Temple and Schur bounds for Ni₄ as a square with coupled diagonals

All 4 sites are Ni²⁺ (s = 1). H = Σ J Sᵢ·Sⱼ over 6 bonds (model values, cm⁻¹):
J = 12 on 1–2, 1–4, 3–4
J = 8 on 2–3
J = −4 on 1–3, 2–4
Bound E(S), the lowest energy of total spin S, and find the ground state's spin.

Bounds are rounded outwards (lower ones down, upper ones up), and the squared elements w and the terms of Schur's sum are rounded up. Errors and differences come from the printed numbers.

With S(…) summing spins, H is H₀ = −4 S₁·S₃ − 4 S₂·S₄ + 12 S(1,3)·S(2,4) plus V = −4 S₂·S₃. If S(1,3) and S(2,4) have spins a and b, H₀ has Kambe's levels ε = −8 a(a+1) − 8 b(b+1) + 6 S(S+1) + 16. Also −4 S₂·S₃ ≥ −4×1×1 = −4.

By Weyl, a sector's nth level is at least its nth ε − 4; ρ is this bound for n = 2. Its first Kambe state has ⟨H⟩ = η ≥ E, where each bond of V adds J × projection factors × the dot product of the groups it joins. V's squared elements w to other states follow from 6j symbols, and only nonzero ones are listed. Temple gives E ≥ η − Σw/(ρ − η) if η < ρ. The Schur complement gives E ≥ L if L < ρ and Σ w/(ε − 4 − L) ≤ η − L.

S = 0, 3 multiplets: (a, b) = (2, 2) at ε = −80, (1, 1) at −16, (0, 0) at 16.
  η = −80 − 4×(1/2)×(1/2)×(−6) = −74, and ρ = −20.
  To (1, 1) at −16: w = 4²×5/12 < 6.6667
  Temple: E ≥ −74 − 6.6667/54 ≥ −74.124.
  Schur: L = −74.124 works, as 6.6667/54.124 ≤ 0.12318 ≤ 0.124.

S = 1, 6 multiplets: (a, b) = (2, 2) at ε = −68, (1, 2) at −36, (2, 1) at −36, (1, 1) at −4, …
  η = −68 − 4×(1/2)×(1/2)×(−5) = −63, and ρ = −40.
  To (1, 2) at −36: w = 4²×3/16 = 3
  To (2, 1) at −36: w = 4²×3/16 = 3
  To (1, 1) at −4: w = 4²×5/16 = 5
  Temple: E ≥ −63 − 11/23 ≥ −63.479.
  Schur: L = −63.348 works, as 3/23.348 + 3/23.348 + 5/55.348 ≤ 0.1285 + 0.1285 + 0.0904 = 0.3474 ≤ 0.348.

Diagonalization certifies −74.111344 ≤ E(0) ≤ −74.111343. Errors from that upper end, relative to η − E ≈ −74 + 74.111343 = 0.111343, with Schur and Ritz keeping the lowest Kambe states exactly:
  Weyl: ≥ −84 (8881%)
  Temple: ≥ −74.124 (11%)
  1 state: ≥ −74.124 (11%), ≤ −74 (100%)
  2 states: ≥ −74.111365 (0.020%), ≤ −74.11090 (0.40%)
Second-order perturbation theory, −74 − 6.6667/64 ≈ −74.1042, is too high by 6.4% of η − E.

For other spins Weyl gives E(2) ≥ −48 from (2, 2), E(3) ≥ −12 from (2, 2), E(4) ≥ 36 from (2, 2). So S = 0 is lowest, by between −63.348 + 74.111343 = 10.763343 and −63 + 74.111344 = 11.111344 cm⁻¹.